14 electrons with spin and two valleys in a two-dimensional parabolic dot

N = 14 electrons with spin and two valleys have H = Σ½(pᵢ² + rᵢ²) + ΣV(rᵢⱼ) on ℝ², in oscillator units, with V = 10/r for each of 91 pair distances r. E is the ground-state energy.

Bounds are rounded outwards (lower ones down, upper ones up). Gaps come from the printed numbers.

Filling shells gives 4 × 1 + 8 × 2 + 2 × 3 = 26 for V = 0, of which 25 is internal. Keeping fractions x of the internal kinetic energy and y of the trap leaves 25√(xy).

Tangent: convexity in r² gives 1/r ≥ 3/(2 × 5.25) − r²/(2 × 5.25³). Over 91 pairs that uses 14 × 10/5.25³ = 0.96750 of the trap, so E ≥ 1 + 25√0.03250 + 1365/5.25, at least 265.50.

Pairs: give them 0.9 of the kinetic energy and 0.99 of the trap, as 1.8p²/14 + 0.99r²/28 + 10/r each. Its levels are certified to be at least 2.9956 if even and 3.0004 if odd, and the Young diagram [4³,2] allows the most even pairs, (91 + 1)/2 = 46. So E ≥ 1 + 25√(0.1 × 0.01) + 46 × 2.9956 + 45 × 3.0004 ≥ 274.60. Giving them everything, as Hall and Post do, yields 275.34, which is better.

Onsager: centre a countercharge 14 on the centre of mass, ρ = 0, with surface density ∝ √(6.95² − ρ²). In the plane its potential is at least 10.5π(1 − ρ²/96.605)/6.95, and its self-energy is 58.8π/6.95. Spreading each electron on a sphere of radius 6.95/√42 costs at most √42/6.95. As field energy is positive, ΣV + 0.98262 × ½Σρᵢ² ≥ 10 × (39.869 − 13.055) up to rounding, so E ≥ 1 + 25√0.01738 + 268.140, at least 272.43.

From above, average the C(12, 2) determinants of least quanta at internal frequency Ω. By relative quanta q, with 1/r in units of √(πΩ/2):
q | pairs | ⟨1/r⟩ | product
0 | 2787/88 | 1 | 31.670
1 | 885/22 | 1/2 | 20.114
2 | 603/44 | 1/2 | 6.852
3 | 115/22 | 3/8 | 1.960
4 | 15/88 | 3/8 | 0.064
The sum is 60.660, so the energy is 1 + 12.5(Ω + 1/Ω) + 760.260√Ω, and Ω = 0.1 gives E ≤ 367.67.

Relative to the shift 367.67 − 26, the gaps are 30% for the tangent, 27% for pairs and 28% for Onsager, so 275.34 ≤ E ≤ 367.67.

For other N:
N | free | tangent point | tangent bound | radius | Onsager | Ω | upper
7 | 10 | 4.15 | 78.19 | 5.55 | 69.70 | 0.12 | 109.52
13 | 23 | 5.1 | 233.52 | 6.8 | 236.49 | 0.1 | 323.40
15 | 29 | 5.35 | 299.39 | 7.1 | 310.41 | 0.1 | 414.07
28 | 72 | 6.6 | 871.55 | 8.75 | 983.16 | 0.09 | 1202.96